What an optimal P, Q and G certificate looks like

Example 1: the molecule C₅H₃F (SMILES CC#CC#CF) with its C2–C3–C4 angle at 165°, in 6-31G

The molecule C₅H₃F (SMILES CC#CC#CF, with its heavy atoms numbered from the left), with its C2–C3–C4 angle set to 165°. Its nuclei are fixed at these points, in Å:
C1 1.01 −3.076 0
C2 0.412 −1.765 0
C3 −0.089 −0.668 0
C4 −0.314 0.671 0
C5 −0.513 1.856 0
F −0.726 3.127 0
H7 2.097 −2.99 0
H8 0.699 −3.628 −0.887
H9 0.699 −3.628 0.887
We keep 30 electrons in 54 localized RHF/6-31G orbitals, and freeze 12 core electrons. Filled in Hartree–Fock: 1 = σ(C1–C2), 2 = σ(C1–H7), 3 = σ(C1–H8), 4 = σ(C1–H9), 5 = σ(C2–C3), 6 = π(C2–C3), 7 = πz(C2–C3), 8 = σ(C3–C4), 9 = σ(C4–C5), 10 = πz(C4–C5), 11 = π(C4–C5), 12 = σ(C5–F), 13 = sp(F), 14 = pz(F), 15 = p(F). Empty: 16 = σ*(C1–C2), 17 = σ*(C1–H7), 18 = σ*(C1–H8), 19 = σ*(C1–H9), 20 = σ*(C2–C3), 21 = π*(C2–C3), 22 = πz*(C2–C3), 23 = σ*(C3–C4), 24 = σ*(C4–C5), 25 = πz*(C4–C5), 26 = π*(C4–C5), 27 = σ*(C5–F). Outer (empty, and beyond the valence shells): 28–31 = s, px, py, pz on C1; 32–35 = s, px, py, pz on C2; 36–39 = s, px, py, pz on C3; 40–43 = s, px, py, pz on C4; 44–47 = s, px, py, pz on C5; 48–51 = s, px, py, pz on F; 52 = s on H7; 53 = s on H8; 54 = s on H9.

H is the Hamiltonian in these orbitals, defined by its integrals rounded to doubles, and E₀ is its lowest singlet energy, in this finite basis and not the continuum. Energies are in millihartree, measured from the Hartree–Fock energy, rounded to −290.26276 hartree. Hartree–Fock means the solution that our iterations reach, which need not be the lowest. Bounds are proved, rounding errors included, and other numbers are only computed. The bounds are rounded outwards, and the windows between them come from the printed numbers. A solve can stop short of its optimum, usually by under 0.1 millihartree, so two solves of the same program can differ slightly.

A lower bound L comes from a semidefinite program that writes H − L as a sum of squares, plus terms that vanish at this electron number and spin. The P, Q and G conditions supply the squares O†O in which O is a sum of terms a_p a_q (P), of terms a†_p a†_q (Q), or of terms a†_p a_q and a constant (G).

An upper bound comes from a trial state, for which we try two or more choices of orbitals and starting point, suggested by a rough solve of a larger program that also has squares of cubic operators, and keep the most promising. Apart from the bound, we compute the state's second-order perturbation correction, from a random sample of its terms if there are too many to sum.

A selected-CI trial state of about 1 million determinants in localized orbitals gives E₀ ≤ −576.7, and second-order perturbation theory would lower its energy by 30.1. P, Q and G give E₀ ≥ −793.5, so the window between the bounds is 216.8 wide.

Each condition splits into blocks by the spin of O. Singlet P has the terms b(p,q) = (a_p↑ a_q↓ + a_q↑ a_p↓)/√2 and b(p,p) = a_p↑ a_p↓, and singlet Q has their adjoints. Singlet G has e(p,q) = (a†_p↑ a_q↑ + a†_p↓ a_q↓)/√2. For a triplet block we show one spin component, which carries the weight of all three. Every term of G has its Hartree–Fock mean subtracted. A block's weight is the sum of its squared coefficients, its rank counts its orthogonal squares that weigh over 1 millihartree, and its slack is the mean of its squares in the trial state. The slacks add up to the window, apart from rounding. A spin multiplet of squares counts once in the rank, and in full in the weight.
block | rank | weight | slack
singlet P | 690 | 31000 | 19.51
triplet P | 535 | 63000 | 16.19
singlet Q | 52 | 3900 | 12.98
triplet Q | 13 | 1500 | 2.95
singlet G | 505 | 76000 | 130.63
triplet G | 298 | 31000 | 34.49

Let Z be a block's Gram matrix, so that its squares sum to Σ Z_AB A†B over its terms A and B. A term's weight is Z_AA. Completing the square on A splits off Z_AA O†O, with O = Σ_B (Z_AB/Z_AA) B. The bound is tight only if O nearly annihilates the ground state. If Hartree–Fock dominates that state, O is built mostly of terms that annihilate Hartree–Fock, and uses the other terms X to cancel what correlation leaves. If X is nearly orthogonal to the rest of those, its best coefficient is about −Σ_B c_B ⟨X†B⟩/⟨X†X⟩, where the c_B are the coefficients of the terms that annihilate Hartree–Fock. Below, means are in the trial state, in thousandths.

Singlet P. Here are some of its heaviest terms.
term | orbitals | weight
b(52,52) | outer s(H7) | 280
b(48,48) | outer s(F) | 260
b(53,18) | outer s(H8) and σ*(C1–H8) | 230
b(50,48) | outer py(F) and outer s(F) | 200
b(54,4) | outer s(H9) and σ(C1–H9) | 180
b(52,2) | outer s(H7) and σ(C1–H7) | 180
b(47,44) | outer pz(C5) and outer s(C5) | 180
b(45,44) | outer px(C5) and outer s(C5) | 180

Complete the square on b(52,52). The largest term of O that doesn't annihilate Hartree–Fock is X = b(2,2), for σ(C1–H7), with ⟨X†X⟩ = 983. The largest that do are these.
term B | orbitals | coefficient | ⟨B†B⟩ | ⟨X†B⟩
b(52,52) | outer s(H7) | 1.00 | 0.62 | −24
b(17,17) | σ*(C1–H7) | 0.38 | 7.0 | −81
b(52,2) | outer s(H7) and σ(C1–H7) | −0.35 | 0.38 | 2
b(52,17) | outer s(H7) and σ*(C1–H7) | 0.35 | 0.073 | −8
b(17,2) | σ*(C1–H7) and σ(C1–H7) | −0.31 | 4.0 | −3
These suggest −(−1.00·24 − 0.38·81 − 0.35·2 − 0.35·8 + 0.31·3)/983 = 0.058 for the coefficient of X, and the certificate has 0.080.
With only the terms that annihilate Hartree–Fock, ⟨O†O⟩ would be 3.8. With all its terms it is 0.62.

Complete the square on b(47,44). The largest term of O that doesn't annihilate Hartree–Fock is X = b(10,9), for πz(C4–C5) and σ(C4–C5), with ⟨X†X⟩ = 962. The largest that do are these.
term B | orbitals | coefficient | ⟨B†B⟩ | ⟨X†B⟩
b(47,44) | outer pz(C5) and outer s(C5) | 1.00 | 0.17 | −10
b(27,25) | σ*(C5–F) and πz*(C4–C5) | −0.19 | 3.0 | 30
b(44,10) | outer s(C5) and πz(C4–C5) | 0.18 | 0.86 | 2
b(25,24) | πz*(C4–C5) and σ*(C4–C5) | 0.17 | 3.6 | −57
b(47,24) | outer pz(C5) and σ*(C4–C5) | 0.13 | 0.15 | −10
These suggest −(−1.00·10 − 0.19·30 + 0.18·2 − 0.17·57 − 0.13·10)/962 = 0.027 for the coefficient of X, and the certificate has 0.052.
With only the terms that annihilate Hartree–Fock, ⟨O†O⟩ would be 1.2. With all its terms it is 1.3.

Triplet P. Here are some of its heaviest terms.
term | orbitals | weight
a51↑ a14↑ | outer pz(F) and pz(F) | 1200
a49↑ a15↑ | outer px(F) and p(F) | 1200
a52↑ a2↑ | outer s(H7) and σ(C1–H7) | 1100
a48↑ a13↑ | outer s(F) and sp(F) | 1000
a48↑ a15↑ | outer s(F) and p(F) | 810
a20↑ a5↑ | σ*(C2–C3) and σ(C2–C3) | 730
a24↑ a9↑ | σ*(C4–C5) and σ(C4–C5) | 700
a23↑ a8↑ | σ*(C3–C4) and σ(C3–C4) | 600

Complete the square on a51↑ a14↑. Its largest terms are these.
term B | orbitals | coefficient | ⟨B†B⟩
a51↑ a14↑ | outer pz(F) and pz(F) | 1.00 | 0.46
a48↑ a13↑ | outer s(F) and sp(F) | 0.70 | 0.55
a49↑ a15↑ | outer px(F) and p(F) | 0.47 | 0.51
a48↑ a12↑ | outer s(F) and σ(C5–F) | 0.33 | 2.5
a50↑ a12↑ | outer py(F) and σ(C5–F) | −0.29 | 1.7
With only the terms that annihilate Hartree–Fock, ⟨O†O⟩ would be 0.21. With all its terms it is 0.22.

Complete the square on a24↑ a9↑. Its largest terms are these.
term B | orbitals | coefficient | ⟨B†B⟩
a24↑ a9↑ | σ*(C4–C5) and σ(C4–C5) | 1.00 | 2.4
a40↑ a9↑ | outer s(C4) and σ(C4–C5) | −0.49 | 0.79
a44↑ a9↑ | outer s(C5) and σ(C4–C5) | 0.38 | 0.63
a48↑ a9↑ | outer s(F) and σ(C4–C5) | −0.27 | 2.7
a26↑ a11↑ | π*(C4–C5) and π(C4–C5) | 0.24 | 7.0
a25↑ a10↑ | πz*(C4–C5) and πz(C4–C5) | 0.23 | 7.1
a47↑ a10↑ | outer pz(C5) and πz(C4–C5) | 0.20 | 0.35
a45↑ a11↑ | outer px(C5) and π(C4–C5) | 0.20 | 0.36
With only the terms that annihilate Hartree–Fock, ⟨O†O⟩ would be 0.86. With all its terms it is 0.92.

Singlet Q. Here are some of its heaviest terms.
term | orbitals | weight
b(13,13)† | sp(F) | 400
b(2,2)† | σ(C1–H7) | 230
b(3,3)† | σ(C1–H8) | 220
b(8,8)† | σ(C3–C4) | 190
b(14,14)† | pz(F) | 180
b(15,15)† | p(F) | 180
b(9,9)† | σ(C4–C5) | 180
b(5,5)† | σ(C2–C3) | 180

Complete the square on b(13,13)†. The largest term of O that doesn't annihilate Hartree–Fock is X = b(27,27)†, for σ*(C5–F), with ⟨X†X⟩ = 977. The largest that do are these.
term B | orbitals | coefficient | ⟨B†B⟩ | ⟨X†B⟩
b(13,13)† | sp(F) | 1.00 | 1.9 | −15
b(14,14)† | pz(F) | 0.39 | 2.9 | −13
b(15,15)† | p(F) | 0.38 | 2.8 | −13
b(12,12)† | σ(C5–F) | 0.23 | 5.8 | −68
b(27,12)† | σ*(C5–F) and σ(C5–F) | −0.14 | 10.8 | 2
These suggest −(−1.00·15 − 0.39·13 − 0.38·13 − 0.23·68 − 0.14·2)/977 = 0.042 for the coefficient of X, and the certificate has 0.062.
With only the terms that annihilate Hartree–Fock, ⟨O†O⟩ would be 5.9. With all its terms it is 2.3.

Triplet Q. Here are some of its heaviest terms.
term | orbitals | weight
a†27↑ a†12↑ | σ*(C5–F) and σ(C5–F) | 620
a†15↑ a†14↑ | p(F) and pz(F) | 100
a†27↑ a†14↑ | σ*(C5–F) and pz(F) | 52
a†27↑ a†15↑ | σ*(C5–F) and p(F) | 51
a†48↑ a†13↑ | outer s(F) and sp(F) | 38
a†25↑ a†14↑ | πz*(C4–C5) and pz(F) | 37
a†26↑ a†15↑ | π*(C4–C5) and p(F) | 36
a†25↑ a†12↑ | πz*(C4–C5) and σ(C5–F) | 35

Complete the square on a†27↑ a†12↑. The largest term of O that doesn't annihilate Hartree–Fock is X = a†50↑ a†27↑, for outer py(F) and σ*(C5–F), with ⟨X†X⟩ = 982. The largest that do are these.
term B | orbitals | coefficient | ⟨B†B⟩ | ⟨X†B⟩
a†27↑ a†12↑ | σ*(C5–F) and σ(C5–F) | 1.00 | 2.8 | 6
a†48↑ a†13↑ | outer s(F) and sp(F) | 0.22 | 4.0 | 0
a†51↑ a†14↑ | outer pz(F) and pz(F) | 0.21 | 3.8 | 0
a†25↑ a†14↑ | πz*(C4–C5) and pz(F) | −0.21 | 6.4 | 0
a†49↑ a†15↑ | outer px(F) and p(F) | 0.20 | 3.9 | 0
a†26↑ a†15↑ | π*(C4–C5) and p(F) | −0.20 | 6.4 | 0
These suggest −(1.00·6)/982 = −0.006 for the coefficient of X, and the certificate has −0.008.
With only the terms that annihilate Hartree–Fock, ⟨O†O⟩ would be 1.9. With all its terms it is 1.9.

Singlet G. Here are some of its heaviest terms.
term | orbitals | weight
e(13,48) | outer s(F) → sp(F) | 980
e(14,51) | outer pz(F) → pz(F) | 930
e(15,49) | outer px(F) → p(F) | 920
e(12,27) | σ*(C5–F) → σ(C5–F) | 840
e(5,20) | σ*(C2–C3) → σ(C2–C3) | 790
e(9,24) | σ*(C4–C5) → σ(C4–C5) | 780
e(8,23) | σ*(C3–C4) → σ(C3–C4) | 750
e(13,13) | sp(F) | 740

Complete the square on e(13,48). The largest term of O that doesn't annihilate Hartree–Fock is X = e(51,14), for pz(F) → outer pz(F), with ⟨X†X⟩ = 994. The largest that do are these.
term B | orbitals | coefficient | ⟨B†B⟩ | ⟨X†B⟩
e(13,48) | outer s(F) → sp(F) | 1.00 | 3.5 | −29
e(14,51) | outer pz(F) → pz(F) | 0.49 | 8.6 | −39
e(15,49) | outer px(F) → p(F) | 0.49 | 8.4 | −47
e(13,50) | outer py(F) → sp(F) | 0.45 | 2.4 | −25
e(13,13) | sp(F) | −0.27 | 8.0 | 0
e(15,15) | p(F) | −0.23 | 12.0 | 1
e(14,14) | pz(F) | −0.23 | 12.1 | −1
These suggest −(−1.00·29 − 0.49·39 − 0.49·47 − 0.45·25 − 0.23·1 + 0.23·1)/994 = 0.083 for the coefficient of X, and the certificate has 0.114.
With only the terms that annihilate Hartree–Fock, ⟨O†O⟩ would be 43.2. With all its terms it is 3.0.

Complete the square on e(13,13). The largest term of O that doesn't annihilate Hartree–Fock is X = e(27,12), for σ(C5–F) → σ*(C5–F), with ⟨X†X⟩ = 986. The largest that do are these.
term B | orbitals | coefficient | ⟨B†B⟩ | ⟨X†B⟩
e(13,13) | sp(F) | 1.00 | 8.0 | 0
e(15,15) | p(F) | 0.76 | 12.0 | 1
e(14,14) | pz(F) | 0.76 | 12.1 | 1
e(50,50) | outer py(F) | 0.71 | 3.6 | 0
e(49,49) | outer px(F) | 0.67 | 7.4 | 0
e(51,51) | outer pz(F) | 0.66 | 7.5 | 0
e(48,48) | outer s(F) | 0.64 | 3.2 | 0
These suggest −(0.76·1 + 0.76·1)/986 = −0.002 for the coefficient of X, and the certificate has −0.105.
With only the terms that annihilate Hartree–Fock, ⟨O†O⟩ would be 41.3. With all its terms it is 7.0.

Triplet G. Here are some of its heaviest terms.
term | orbitals | weight
a†4↓ a54↑ | outer s(H9) → σ(C1–H9) | 610
a†2↓ a52↑ | outer s(H7) → σ(C1–H7) | 610
a†14↓ a51↑ | outer pz(F) → pz(F) | 380
a†15↓ a49↑ | outer px(F) → p(F) | 370
a†13↓ a13↑ | sp(F) | 330
a†12↓ a27↑ | σ*(C5–F) → σ(C5–F) | 330
a†5↓ a20↑ | σ*(C2–C3) → σ(C2–C3) | 310
a†13↓ a48↑ | outer s(F) → sp(F) | 310

Complete the square on a†4↓ a54↑. The largest term of O that doesn't annihilate Hartree–Fock is X = a†19↓ a4↑, for σ(C1–H9) → σ*(C1–H9), with ⟨X†X⟩ = 985. The largest that do are these.
term B | orbitals | coefficient | ⟨B†B⟩ | ⟨X†B⟩
a†4↓ a54↑ | outer s(H9) → σ(C1–H9) | 1.00 | 0.79 | 5
a†4↓ a19↑ | σ*(C1–H9) → σ(C1–H9) | 0.40 | 7.3 | 81
a†4↓ a28↑ | outer s(C1) → σ(C1–H9) | 0.27 | 0.10 | −2
a†54↓ a54↑ | outer s(H9) | −0.13 | 0.38 | 0
a†4↓ a34↑ | outer py(C2) → σ(C1–H9) | 0.12 | 0.023 | 0
a†4↓ a32↑ | outer s(C2) → σ(C1–H9) | −0.07 | 0.040 | 2
a†4↓ a35↑ | outer pz(C2) → σ(C1–H9) | −0.06 | 0.041 | −1
These suggest −(1.00·5 + 0.40·81 − 0.27·2 − 0.07·2 + 0.06·1)/985 = −0.037 for the coefficient of X, and the certificate has −0.045.
With only the terms that annihilate Hartree–Fock, ⟨O†O⟩ would be 2.4. With all its terms it is 0.29.

Complete the square on a†13↓ a13↑. The largest term of O that doesn't annihilate Hartree–Fock is X = a†26↓ a11↑, for π(C4–C5) → π*(C4–C5), with ⟨X†X⟩ = 952. The largest that do are these.
term B | orbitals | coefficient | ⟨B†B⟩
a†13↓ a13↑ | sp(F) | 1.00 | 4.3
a†48↓ a48↑ | outer s(F) | 0.58 | 2.3
a†50↓ a50↑ | outer py(F) | 0.42 | 2.4
a†49↓ a49↑ | outer px(F) | 0.31 | 4.1
a†51↓ a51↑ | outer pz(F) | 0.30 | 4.1
a†14↓ a14↑ | pz(F) | 0.29 | 6.3
a†15↓ a15↑ | p(F) | 0.29 | 6.4
None of these overlaps much with X, whose coefficient is 0.012.
With only the terms that annihilate Hartree–Fock, ⟨O†O⟩ would be 2.1. With all its terms it is 2.1.

Example 2: propiolactone with its C3–C4 bond stretched to 2.10 Å, in 6-31G

The definitions and methods carry over from above, with every symbol now referring to this example.

Propiolactone (C₃H₄O₂, SMILES O=C1CCO1, with its heavy atoms numbered from the left), with its C3–C4 bond stretched from 1.53 to 2.10 Å. Its nuclei are fixed at these points, in Å:
O1 0.477 0.522 1.64
C2 0.166 0.128 0.561
C3 0.086 −1.31 0.061
C4 −0.466 −0.048 −1.522
O5 −0.197 0.895 −0.49
H6 1.015 −1.823 −0.124
H7 −0.733 −1.913 0.413
H8 −1.509 −0.158 −1.77
H9 0.264 −0.066 −2.315
We keep 28 electrons in 48 localized RHF/6-31G orbitals, and freeze 10 core electrons. Filled in Hartree–Fock: 1 = sp(O1), 2 = p(O1), 3 = σ(O1–C2), 4 = π(O1–C2), 5 = σ(C2–C3), 6 = σ(C2–O5), 7 = σ(C3–C4), 8 = σ(C3–H6), 9 = σ(C3–H7), 10 = σ(C4–O5), 11 = σ(C4–H8), 12 = σ(C4–H9), 13 = sp(O5), 14 = p(O5). Empty: 15 = σ*(O1–C2), 16 = π*(O1–C2), 17 = σ*(C2–C3), 18 = σ*(C2–O5), 19 = σ*(C3–C4), 20 = σ*(C3–H6), 21 = σ*(C3–H7), 22 = σ*(C4–O5), 23 = σ*(C4–H8), 24 = σ*(C4–H9). Outer (empty, and beyond the valence shells): 25–28 = s, px, py, pz on O1; 29–32 = s, px, py, pz on C2; 33–36 = s, px, py, pz on C3; 37–40 = s, px, py, pz on C4; 41–44 = s, px, py, pz on O5; 45 = s on H6; 46 = s on H7; 47 = s on H8; 48 = s on H9.

Energies are in millihartree, measured from the Hartree–Fock energy, rounded to −265.42614 hartree.

A selected-CI trial state of about 500,000 determinants in localized orbitals gives E₀ ≤ −530.9, and second-order perturbation theory would lower its energy by 34.3. P, Q and G give E₀ ≥ −760.8, so the window between the bounds is 229.9 wide.

block | rank | weight | slack
singlet P | 545 | 25000 | 18.62
triplet P | 405 | 52000 | 16.94
singlet Q | 50 | 4000 | 14.83
triplet Q | 11 | 1300 | 3.21
singlet G | 470 | 64000 | 141.42
triplet G | 273 | 27000 | 34.74

Singlet P. Here are some of its heaviest terms.
term | orbitals | weight
b(45,45) | outer s(H6) | 280
b(47,47) | outer s(H8) | 270
b(46,21) | outer s(H7) and σ*(C3–H7) | 230
b(47,23) | outer s(H8) and σ*(C4–H8) | 230
b(25,25) | outer s(O1) | 180
b(45,8) | outer s(H6) and σ(C3–H6) | 180
b(30,29) | outer px(C2) and outer s(C2) | 170
b(48,12) | outer s(H9) and σ(C4–H9) | 170

Complete the square on b(45,45). The largest term of O that doesn't annihilate Hartree–Fock is X = b(8,8), for σ(C3–H6), with ⟨X†X⟩ = 984. The largest that do are these.
term B | orbitals | coefficient | ⟨B†B⟩ | ⟨X†B⟩
b(45,45) | outer s(H6) | 1.00 | 0.58 | −23
b(20,20) | σ*(C3–H6) | 0.38 | 6.4 | −77
b(45,20) | outer s(H6) and σ*(C3–H6) | 0.35 | 0.080 | −8
b(45,8) | outer s(H6) and σ(C3–H6) | −0.34 | 0.45 | 4
b(20,8) | σ*(C3–H6) and σ(C3–H6) | −0.32 | 3.9 | −7
These suggest −(−1.00·23 − 0.38·77 − 0.35·8 − 0.34·4 + 0.32·7)/984 = 0.055 for the coefficient of X, and the certificate has 0.079.
With only the terms that annihilate Hartree–Fock, ⟨O†O⟩ would be 3.5. With all its terms it is 0.75.

Complete the square on b(46,21). The largest term of O that doesn't annihilate Hartree–Fock is X = b(9,9), for σ(C3–H7), with ⟨X†X⟩ = 984. The largest that do are these.
term B | orbitals | coefficient | ⟨B†B⟩ | ⟨X†B⟩
b(46,21) | outer s(H7) and σ*(C3–H7) | 1.00 | 0.081 | −8
b(21,21) | σ*(C3–H7) | 0.52 | 6.4 | −76
b(46,9) | outer s(H7) and σ(C3–H7) | −0.52 | 0.45 | 4
b(46,46) | outer s(H7) | 0.42 | 0.58 | −23
b(21,9) | σ*(C3–H7) and σ(C3–H7) | −0.28 | 3.9 | −7
b(46,33) | outer s(H7) and outer s(C3) | 0.26 | 0.046 | −6
b(46,34) | outer s(H7) and outer px(C3) | −0.21 | 0.084 | 8
b(33,9) | outer s(C3) and σ(C3–H7) | −0.13 | 0.75 | −1
These suggest −(−1.00·8 − 0.52·76 − 0.52·4 − 0.42·23 + 0.28·7 − 0.26·6 − 0.21·8 + 0.13·1)/984 = 0.061 for the coefficient of X, and the certificate has 0.083.
With only the terms that annihilate Hartree–Fock, ⟨O†O⟩ would be 4.3. With all its terms it is 0.64.

Triplet P. Here are some of its heaviest terms.
term | orbitals | weight
a48↑ a12↑ | outer s(H9) and σ(C4–H9) | 1100
a45↑ a8↑ | outer s(H6) and σ(C3–H6) | 1100
a27↑ a2↑ | outer py(O1) and p(O1) | 960
a25↑ a1↑ | outer s(O1) and sp(O1) | 940
a42↑ a14↑ | outer px(O5) and p(O5) | 890
a41↑ a14↑ | outer s(O5) and p(O5) | 790
a41↑ a13↑ | outer s(O5) and sp(O5) | 760
a25↑ a2↑ | outer s(O1) and p(O1) | 710

Complete the square on a48↑ a12↑. Its largest terms are these.
term B | orbitals | coefficient | ⟨B†B⟩
a48↑ a12↑ | outer s(H9) and σ(C4–H9) | 1.00 | 0.061
a24↑ a12↑ | σ*(C4–H9) and σ(C4–H9) | 0.48 | 1.3
a48↑ a14↑ | outer s(H9) and p(O5) | −0.12 | 0.96
a48↑ a11↑ | outer s(H9) and σ(C4–H8) | −0.12 | 0.94
a48↑ a7↑ | outer s(H9) and σ(C3–C4) | −0.10 | 0.88
a48↑ a10↑ | outer s(H9) and σ(C4–O5) | −0.09 | 0.95
a42↑ a12↑ | outer px(O5) and σ(C4–H9) | −0.08 | 5.1
With only the terms that annihilate Hartree–Fock, ⟨O†O⟩ would be 0.18. With all its terms it is 0.19.

Complete the square on a41↑ a14↑. The largest term of O that doesn't annihilate Hartree–Fock is X = a14↑ a2↑, for p(O5) and p(O1), with ⟨X†X⟩ = 974. The largest that do are these.
term B | orbitals | coefficient | ⟨B†B⟩ | ⟨X†B⟩
a41↑ a14↑ | outer s(O5) and p(O5) | 1.00 | 2.0 | 1
a42↑ a13↑ | outer px(O5) and sp(O5) | 0.51 | 4.6 | 0
a42↑ a6↑ | outer px(O5) and σ(C2–O5) | 0.30 | 4.7 | 0
a42↑ a10↑ | outer px(O5) and σ(C4–O5) | 0.29 | 4.6 | 0
a43↑ a14↑ | outer py(O5) and p(O5) | −0.17 | 3.8 | 0
a44↑ a13↑ | outer pz(O5) and sp(O5) | −0.16 | 1.5 | 0
These suggest −(1.00·1)/974 = −0.001 for the coefficient of X, and the certificate has 0.008.
With only the terms that annihilate Hartree–Fock, ⟨O†O⟩ would be 0.74. With all its terms it is 0.76.

Singlet Q. Here are some of its heaviest terms.
term | orbitals | weight
b(1,1)† | sp(O1) | 350
b(13,13)† | sp(O5) | 310
b(11,11)† | σ(C4–H8) | 220
b(9,9)† | σ(C3–H7) | 210
b(3,3)† | σ(O1–C2) | 200
b(6,6)† | σ(C2–O5) | 170
b(5,5)† | σ(C2–C3) | 150
b(14,13)† | p(O5) and sp(O5) | 140

Complete the square on b(1,1)†. The largest term of O that doesn't annihilate Hartree–Fock is X = b(16,16)†, for π*(O1–C2), with ⟨X†X⟩ = 952. The largest that do are these.
term B | orbitals | coefficient | ⟨B†B⟩ | ⟨X†B⟩
b(1,1)† | sp(O1) | 1.00 | 2.8 | −20
b(2,2)† | p(O1) | 0.28 | 3.7 | −6
b(4,4)† | π(O1–C2) | 0.26 | 17.5 | −117
b(3,3)† | σ(O1–C2) | 0.22 | 2.9 | −7
b(16,4)† | π*(O1–C2) and π(O1–C2) | 0.18 | 20.0 | 32
b(3,1)† | σ(O1–C2) and sp(O1) | 0.18 | 0.91 | 2
b(25,1)† | outer s(O1) and sp(O1) | −0.10 | 7.8 | 0
b(18,2)† | σ*(C2–O5) and p(O1) | −0.08 | 14.7 | 0
These suggest −(−1.00·20 − 0.28·6 − 0.26·117 − 0.22·7 + 0.18·32 + 0.18·2)/952 = 0.050 for the coefficient of X, and the certificate has 0.081.
With only the terms that annihilate Hartree–Fock, ⟨O†O⟩ would be 7.6. With all its terms it is 4.3.

Triplet Q. Here are some of its heaviest terms.
term | orbitals | weight
a†22↑ a†10↑ | σ*(C4–O5) and σ(C4–O5) | 260
a†15↑ a†3↑ | σ*(O1–C2) and σ(O1–C2) | 230
a†18↑ a†6↑ | σ*(C2–O5) and σ(C2–O5) | 220
a†16↑ a†4↑ | π*(O1–C2) and π(O1–C2) | 84
a†17↑ a†5↑ | σ*(C2–C3) and σ(C2–C3) | 34
a†16↑ a†14↑ | π*(O1–C2) and p(O5) | 34
a†16↑ a†6↑ | π*(O1–C2) and σ(C2–O5) | 30
a†19↑ a†7↑ | σ*(C3–C4) and σ(C3–C4) | 21

Complete the square on a†22↑ a†10↑. The largest term of O that doesn't annihilate Hartree–Fock is X = a†42↑ a†16↑, for outer px(O5) and π*(O1–C2), with ⟨X†X⟩ = 962. The largest that do are these.
term B | orbitals | coefficient | ⟨B†B⟩ | ⟨X†B⟩
a†22↑ a†10↑ | σ*(C4–O5) and σ(C4–O5) | 1.00 | 3.8 | 0
a†18↑ a†6↑ | σ*(C2–O5) and σ(C2–O5) | 0.41 | 3.3 | 0
a†22↑ a†6↑ | σ*(C4–O5) and σ(C2–O5) | 0.20 | 11.7 | 0
a†16↑ a†14↑ | π*(O1–C2) and p(O5) | −0.19 | 7.4 | −2
a†22↑ a†13↑ | σ*(C4–O5) and sp(O5) | 0.19 | 7.2 | 0
a†19↑ a†7↑ | σ*(C3–C4) and σ(C3–C4) | −0.18 | 6.7 | 0
a†18↑ a†10↑ | σ*(C2–O5) and σ(C4–O5) | 0.14 | 14.5 | 0
These suggest −(0.19·2)/962 = 0.000 for the coefficient of X, and the certificate has −0.007.
With only the terms that annihilate Hartree–Fock, ⟨O†O⟩ would be 3.3. With all its terms it is 3.4.

Singlet G. Here are some of its heaviest terms.
term | orbitals | weight
e(3,15) | σ*(O1–C2) → σ(O1–C2) | 870
e(1,25) | outer s(O1) → sp(O1) | 740
e(6,18) | σ*(C2–O5) → σ(C2–O5) | 700
e(10,22) | σ*(C4–O5) → σ(C4–O5) | 680
e(2,27) | outer py(O1) → p(O1) | 650
e(14,42) | outer px(O5) → p(O5) | 640
e(11,47) | outer s(H8) → σ(C4–H8) | 610
e(9,46) | outer s(H7) → σ(C3–H7) | 590

Complete the square on e(3,15). The largest term of O that doesn't annihilate Hartree–Fock is X = e(16,4), for π(O1–C2) → π*(O1–C2), with ⟨X†X⟩ = 968. The largest that do are these.
term B | orbitals | coefficient | ⟨B†B⟩ | ⟨X†B⟩
e(3,15) | σ*(O1–C2) → σ(O1–C2) | 1.00 | 11.3 | −66
e(4,16) | π*(O1–C2) → π(O1–C2) | 0.31 | 30.9 | −117
e(1,1) | sp(O1) | 0.29 | 10.2 | 0
e(2,2) | p(O1) | 0.27 | 16.5 | −2
e(3,28) | outer pz(O1) → σ(O1–C2) | 0.25 | 0.93 | −6
These suggest −(−1.00·66 − 0.31·117 − 0.27·2 − 0.25·6)/968 = 0.108 for the coefficient of X, and the certificate has 0.174.
With only the terms that annihilate Hartree–Fock, ⟨O†O⟩ would be 59.2. With all its terms it is 6.7.

Complete the square on e(2,27). The largest term of O that doesn't annihilate Hartree–Fock is X = e(27,2), for p(O1) → outer py(O1), with ⟨X†X⟩ = 989. The largest that do are these.
term B | orbitals | coefficient | ⟨B†B⟩ | ⟨X†B⟩
e(2,27) | outer py(O1) → p(O1) | 1.00 | 6.9 | −35
e(1,25) | outer s(O1) → sp(O1) | 0.50 | 3.8 | −26
e(4,26) | outer px(O1) → π(O1–C2) | 0.40 | 4.5 | −32
e(3,15) | σ*(O1–C2) → σ(O1–C2) | −0.33 | 11.3 | 29
e(1,28) | outer pz(O1) → sp(O1) | 0.30 | 2.7 | −26
e(3,25) | outer s(O1) → σ(O1–C2) | 0.29 | 0.25 | −6
e(3,3) | σ(O1–C2) | −0.28 | 12.5 | 0
e(2,2) | p(O1) | −0.27 | 16.5 | 1
These suggest −(−1.00·35 − 0.50·26 − 0.40·32 − 0.33·29 − 0.30·26 − 0.29·6 − 0.27·1)/989 = 0.081 for the coefficient of X, and the certificate has 0.123.
With only the terms that annihilate Hartree–Fock, ⟨O†O⟩ would be 59.1. With all its terms it is 6.6.

Triplet G. Here are some of its heaviest terms.
term | orbitals | weight
a†8↓ a45↑ | outer s(H6) → σ(C3–H6) | 600
a†3↓ a15↑ | σ*(O1–C2) → σ(O1–C2) | 360
a†11↓ a23↑ | σ*(C4–H8) → σ(C4–H8) | 320
a†9↓ a21↑ | σ*(C3–H7) → σ(C3–H7) | 310
a†10↓ a22↑ | σ*(C4–O5) → σ(C4–O5) | 270
a†2↓ a27↑ | outer py(O1) → p(O1) | 260
a†14↓ a42↑ | outer px(O5) → p(O5) | 250
a†6↓ a18↑ | σ*(C2–O5) → σ(C2–O5) | 250

Complete the square on a†8↓ a45↑. The largest term of O that doesn't annihilate Hartree–Fock is X = a†20↓ a8↑, for σ(C3–H6) → σ*(C3–H6), with ⟨X†X⟩ = 985. The largest that do are these.
term B | orbitals | coefficient | ⟨B†B⟩ | ⟨X†B⟩
a†8↓ a45↑ | outer s(H6) → σ(C3–H6) | 1.00 | 0.72 | 6
a†8↓ a20↑ | σ*(C3–H6) → σ(C3–H6) | 0.44 | 6.8 | 77
a†8↓ a33↑ | outer s(C3) → σ(C3–H6) | 0.15 | 0.16 | −3
a†8↓ a30↑ | outer px(C2) → σ(C3–H6) | −0.13 | 0.027 | −1
a†8↓ a34↑ | outer px(C3) → σ(C3–H6) | 0.12 | 0.28 | −4
a†8↓ a38↑ | outer px(C4) → σ(C3–H6) | −0.11 | 0.021 | 0
a†45↓ a45↑ | outer s(H6) | −0.11 | 0.40 | 0
a†8↓ a37↑ | outer s(C4) → σ(C3–H6) | −0.10 | 0.018 | 0
These suggest −(1.00·6 + 0.44·77 − 0.15·3 + 0.13·1 − 0.12·4)/985 = −0.040 for the coefficient of X, and the certificate has −0.049.
With only the terms that annihilate Hartree–Fock, ⟨O†O⟩ would be 2.6. With all its terms it is 0.41.

Complete the square on a†2↓ a27↑. The largest term of O that doesn't annihilate Hartree–Fock is X = a†27↓ a2↑, for p(O1) → outer py(O1), with ⟨X†X⟩ = 984. The largest that do are these.
term B | orbitals | coefficient | ⟨B†B⟩ | ⟨X†B⟩
a†2↓ a27↑ | outer py(O1) → p(O1) | 1.00 | 2.1 | 35
a†1↓ a25↑ | outer s(O1) → sp(O1) | 0.49 | 1.0 | 8
a†4↓ a26↑ | outer px(O1) → π(O1–C2) | 0.46 | 1.1 | 5
a†3↓ a15↑ | σ*(O1–C2) → σ(O1–C2) | −0.39 | 3.1 | −7
a†3↓ a25↑ | outer s(O1) → σ(O1–C2) | 0.36 | 0.22 | 2
a†3↓ a28↑ | outer pz(O1) → σ(O1–C2) | −0.35 | 0.31 | 0
a†1↓ a28↑ | outer pz(O1) → sp(O1) | 0.33 | 0.99 | 3
These suggest −(1.00·35 + 0.49·8 + 0.46·5 + 0.39·7 + 0.36·2 + 0.33·3)/984 = −0.046 for the coefficient of X, and the certificate has −0.076.
With only the terms that annihilate Hartree–Fock, ⟨O†O⟩ would be 9.3. With all its terms it is 3.2.